A particle in a convex octagon

The vertices are A(4, 0), B(7, 1), C(9, 3), D(9, 6), E(6, 9), F(3, 9), G(1, 6) and H(0, 2). Bound the lowest eigenvalue λ of the continuum −∇² with hard walls.

Bounds are rounded outwards (lower ones down, upper ones up), and mean energies are rounded up. Gaps and errors come from the printed bounds.

Each side has a linear function d that vanishes on it, and a point's distance from it is d/|∇d|.

side | function | length | value at (5, 5) | length/distance
AB | d₁ = 3y + 4 − x | √10 | 14 | 5/7
BC | d₂ = y + 6 − x | 2√2 | 6 | 2/3
CD | d₃ = 9 − x | 3 | 4 | 3/4
DE | d₄ = 15 − x − y | 3√2 | 5 | 6/5
EF | d₅ = 9 − y | 3 | 4 | 3/4
FG | d₆ = 3x + 9 − 2y | √13 | 14 | 13/14
GH | d₇ = 4x + 2 − y | √17 | 17 | 1
HA | d₈ = x + 2y − 4 | 2√5 | 11 | 10/11

The area is S = 59, the perimeter P = 28.434, and the last column adds up to Q = 6.9186. As 5d₁ + 7d₄ + 4d₆ = 161, the inradius is R ≤ 161/(5√10 + 7√2 + 4√13) ≤ 4.012. With j = 2.4048255… the first zero of J₀, the classical inequalities for convex regions give:

name | inequality | bound
Hersch | λ ≥ (π/2R)² | 0.1532
Makai | λ ≥ (πP/4S)² | 0.1432
Faber–Krahn | λ ≥ πj²/S | 0.3079
Pólya–Szegő | λ ≤ j²Q/2S | 0.3391
Pólya | λ ≤ (πP/2S)² | 0.5731

Next, |∇ψ|² = (1/13)(2∂xψ + 3∂yψ)² + (1/13)(3∂xψ − 2∂yψ)². The longest chords in these directions are (5/2)×(2, 3) (between E and (1, 3/2)) and (30/13)×(3, −2) (between C and (27/13, 99/13)). On a chord t×v, the squared derivative along v costs at least π²/t², so λ ≥ π²(4/325 + 13/900) ≥ 0.2640.

Barta's bound is the infimum of −∇²φ/φ for a positive φ. With φ = d₁^0.3 d₂^0.6 d₃^0.5 d₄^0.4 d₅^0.7 d₆^0.5 d₇^0.5 d₈^0.8 that ratio is

2.1/d₁² + 0.48/d₂² + 0.25/d₃² + 0.48/d₄² + 0.21/d₅² + 3.25/d₆² + 4.25/d₇² + 0.8/d₈² − 1.44/(d₁d₂) − 0.3/(d₁d₃) + 0.48/(d₁d₄) + 1.26/(d₁d₅) + 2.7/(d₁d₆) + 2.1/(d₁d₇) − 2.4/(d₁d₈) − 0.6/(d₂d₃) + 0.84/(d₂d₅) + 3/(d₂d₆) + 3/(d₂d₇) − 0.96/(d₂d₈) − 0.4/(d₃d₄) + 1.5/(d₃d₆) + 2/(d₃d₇) + 0.8/(d₃d₈) − 0.56/(d₄d₅) + 0.4/(d₄d₆) + 1.2/(d₄d₇) + 1.92/(d₄d₈) − 1.4/(d₅d₆) − 0.7/(d₅d₇) + 2.24/(d₅d₈) − 7/(d₆d₇) + 0.8/(d₆d₈) − 1.6/(d₇d₈).

Exact Bernstein coefficients on 11 triangles show it to be at least 0.245. At (4.9, 4.3), where d = (12, 5.4, 4.1, 5.8, 4.7, 15.1, 17.3, 9.5), it is 0.2459. This bound is below Faber–Krahn's.

Crouzeix–Raviart elements prove λ₂ ≥ 0.758, so Temple's bound is mean − variance/(0.758 − mean). The trial states are d₁d₂d₃d₄d₅d₆d₇d₈ times a polynomial. The mean energy and variance below belong to the polynomial that is best for Temple, and Rayleigh's upper bound has its own.

degree | terms | mean | variance | Temple | Rayleigh | gap/Rayleigh | time
0 | 1 | 0.3601 | 0.0977 | 0.1145 | 0.3601 | 68% | 10 ms
1 | 3 | 0.3569 | 0.09368 | 0.1233 | 0.3566 | 65% | 10 ms
2 | 6 | 0.3407 | 0.08375 | 0.1400 | 0.3283 | 57% | 20 ms
4 | 15 | 0.3352 | 0.06646 | 0.1780 | 0.3204 | 44% | 30 ms
6 | 28 | 0.3319 | 0.0520 | 0.2098 | 0.3181 | 34% | 50 ms
8 | 45 | 0.3310 | 0.0430 | 0.2302 | 0.31736 | 27% | 80 ms

Lehmann–Goerisch with 1026 quintic finite-element functions gives 0.3166653 ≤ λ ≤ 0.3166661. Measured from the latter, Temple's error at degree 8 is about 120 times Rayleigh's. At G, with 160.3°, ψ grows as r^1.12, but these polynomials as r².